Bound states of a network with eleven attractive vertices and three leads

The wires are FG, HJ, JK of length 1; AB, AC, CD, CF, DE, EH, FI, GH, KL, LM of length 2. Half-infinite leads start at A, E and G. A continuous ψ has the energy ∫ψ′² + Σαψ(vertex)², with α = −3/2 at B, C, H, I and L; α = −1 at A, D and K; α = −1/2 at E, J and M; α = 0 at F and G. Count the levels λ = −κ² below the continuum, and bound them.

Bounds on λ and κ are rounded outwards (lower ones down, upper ones up), and for the supersolution κ coth κℓ is rounded down and κ/sinh κℓ up. Percentages and factors come from the printed bounds, and are rounded up.

For given vertex values, named after the vertices, the least energy is approached with ψ linear on the wires and nearly constant on the leads:

−B² + E²/2 + 2F² + 3G²/2 + H²/2 − I² + 3J²/2 + K²/2 − L²/2 − AB − AC − CD − CF − DE − EH − 2FG − FI − GH − 2HJ − 2JK − KL − LM
= −(B + A/2)² + (1/4)(A − 2C)² − (I + F/2)² − (C + D/2 + F/2)² + (1/4)(D − 2E + F)² − (1/2)(E − F + H)² + (11/4)(F − 4G/11 − 2H/11)² + (25/22)(G − 3H/5)² + (1/2)(H − 2J)² − (1/2)(J + 2K)² + (5/2)(K − L/5)² − (3/5)(L + 5M/6)² + (5/12)M².

With six negative squares, there are exactly six negative levels.

Cutting every wire at its midpoint lowers all levels, and forcing ψ = 0 at a vertex's neighbours raises the lowest. Either way, each attractive vertex is left at the centre of a star, whose κ solves one equation.

vertex | cut star | pinned star
A | κ[1 + 2 tanh(κ)] = 1, κ ≤ 0.514 | unbound: Σ1/ℓ = 1 ≥ 1
B, I | κ[tanh(κ)] = 3/2, κ ≤ 1.622 | κ[coth(2κ)] = 3/2, κ ≥ 1.49
C | κ[3 tanh(κ)] = 3/2, κ ≤ 0.772 | unbound: Σ1/ℓ = 3/2 ≥ 3/2
D | κ[2 tanh(κ)] = 1, κ ≤ 0.772 | unbound: Σ1/ℓ = 1 ≥ 1
E | κ[1 + 2 tanh(κ)] = 1/2, κ ≤ 0.312 | unbound: Σ1/ℓ = 1 ≥ 1/2
H | κ[tanh(κ/2) + 2 tanh(κ)] = 3/2, κ ≤ 0.845 | unbound: Σ1/ℓ = 2 ≥ 3/2
J | κ[2 tanh(κ/2)] = 1/2, κ ≤ 0.723 | unbound: Σ1/ℓ = 2 ≥ 1/2
K | κ[tanh(κ/2) + tanh(κ)] = 1, κ ≤ 0.888 | unbound: Σ1/ℓ = 3/2 ≥ 1
L | κ[2 tanh(κ)] = 3/2, κ ≤ 0.991 | κ[2 coth(2κ)] = 3/2, κ ≥ 0.643
M | κ[tanh(κ)] = 1/2, κ ≤ 0.772 | unbound: Σ1/ℓ = 1/2 ≥ 1/2

So −2.64 ≤ λ₁ ≤ −2.22.

For given vertex values, the least energy plus κ²∫ψ² is a quadratic form. Its matrix Q has the diagonal α + κ×(leads) + Σκ coth κℓ and the off-diagonals −κ/sinh κℓ. At κ = 1.5, (κ coth κℓ, κ/sinh κℓ) is (1.657, 0.705) for ℓ = 1; (1.507, 0.150) for ℓ = 2. Rounded down and applied to (1, 22, 1, 1, 1, 1, 1, 1, 22, 1, 1, 1, 1), Q gives

A: 3.514×1 − 0.150×(22 + 1) = 0.064
B: 0.007×22 − 0.150×1 = 0.004
C: 3.021×1 − 0.150×(1 + 1 + 1) = 2.571
D: 2.014×1 − 0.150×(1 + 1) = 1.714
E: 4.014×1 − 0.150×(1 + 1) = 3.714
F: 4.671×1 − 0.150×(1 + 22) − 0.705×1 = 0.516
G: 4.664×1 − 0.705×1 − 0.150×1 = 3.809
H: 3.171×1 − 0.150×(1 + 1) − 0.705×1 = 2.166
I: 0.007×22 − 0.150×1 = 0.004
J: 2.814×1 − 0.705×(1 + 1) = 1.404
K: 2.164×1 − 0.705×1 − 0.150×1 = 1.309
L: 1.514×1 − 0.150×(1 + 1) = 1.214
M: 1.007×1 − 0.150×1 = 0.857

Such a positive vector with no negative row (a supersolution) makes Q positive semidefinite, so λ₁ ≥ −2.25. In general Q has one negative pivot for each level below −κ². Take the pivots from A to M.

At κ = 1.499 they are 3.51, 7.9×10⁻⁵, 2.49, 2.00, 4.00, 4.66, 4.56, 3.16, 0.0015, 2.66, 1.98, 1.50, 0.992, and at 1.498 the negative one is B's −0.00092, so −2.2471 ≤ λ₁ ≤ −2.2440.
At κ = 1.498 they are 3.51, −0.00092, 3.05, 2.00, 4.00, 4.66, 4.55, 3.16, 0.00055, 2.65, 1.97, 1.50, 0.990, and at 1.497 the negative ones are B's −0.0019 and I's −0.00044, so −2.2441 ≤ λ₂ ≤ −2.2410.
At κ = 0.882 they are 1.75, −0.620, 1.26, 0.793, 2.13, 3.03, 2.81, 1.54, −0.600, 1.49, 0.660, 0.224, 0.0022, and at 0.881 the negative ones are B's −0.62, I's −0.60 and M's −0.0044, so −0.7780 ≤ λ₃ ≤ −0.7761.
At κ = 0.64 they are 1.13, −0.884, 0.630, 0.258, 1.06, 2.06, 2.10, 0.885, −0.844, 0.783, −0.236, 0.625, 0.0093, and at 0.639 the negative ones are B's −0.89, I's −0.85, K's −0.25 and M's −0.0031, so −0.4096 ≤ λ₄ ≤ −0.4083.
At κ = 0.583 they are 1.00, −0.954, 0.491, 0.087, −0.366, 7.34, 2.28, 1.07, −0.822, 0.893, −0.182, 0.807, 0.0077, and at 0.582 the negative ones are B's −0.95, E's −0.45, I's −0.82, K's −0.20 and M's −0.012, so −0.3399 ≤ λ₅ ≤ −0.3387.
At κ = 0.148 they are 0.177, −2.36, −0.530, 0.487, 0.179, 0.862, 0.518, −4.59, −1.18, 1.86, −0.011, 21.3, 0.0031, and at 0.147 the negative ones are B's −2.4, C's −0.53, H's −5.4, I's −1.2, K's −0.021 and M's −0.0073, so −0.02191 ≤ λ₆ ≤ −0.02160.

Against those upper bounds, κ² of the deepest cut stars overstates the binding energies by at most 18%, 18%, 27%, 94%, a factor of 2.2 and a factor of 28, and the supersolution, with κ set just above the numerical ground state's, overstates the first by at most 0.27%.

With R the inverse of the zero-energy form's matrix, changing one α by −1/Rᵥᵥ makes that form singular, and a level passes through zero.

vertex | α | Rᵥᵥ | the count becomes
A | −1 | −188/125 | 5 for α ≥ −63/188 ≈ −0.335
B | −3/2 | −172/125 | 5 for α ≥ −133/172 ≈ −0.773
C | −3/2 | −172/125 | 5 for α ≥ −133/172 ≈ −0.773
D | −1 | −312/125 | 5 for α ≥ −187/312 ≈ −0.599
E | −1/2 | −172/125 | 5 for α ≥ 39/172 ≈ 0.227
F | 0 | 68/125 | 7 for α < −125/68 ≈ −1.84
G | 0 | 128/125 | 7 for α < −125/128 ≈ −0.977
H | −3/2 | 2/5 | 7 for α < −4
I | −3/2 | −108/125 | 5 for α ≥ −37/108 ≈ −0.343
J | −1/2 | −2/5 | 5 for α ≥ 2
K | −1 | 2/5 | 7 for α < −7/2
L | −3/2 | 0 | 6 for every α
M | −1/2 | 12/5 | 7 for α < −11/12 ≈ −0.917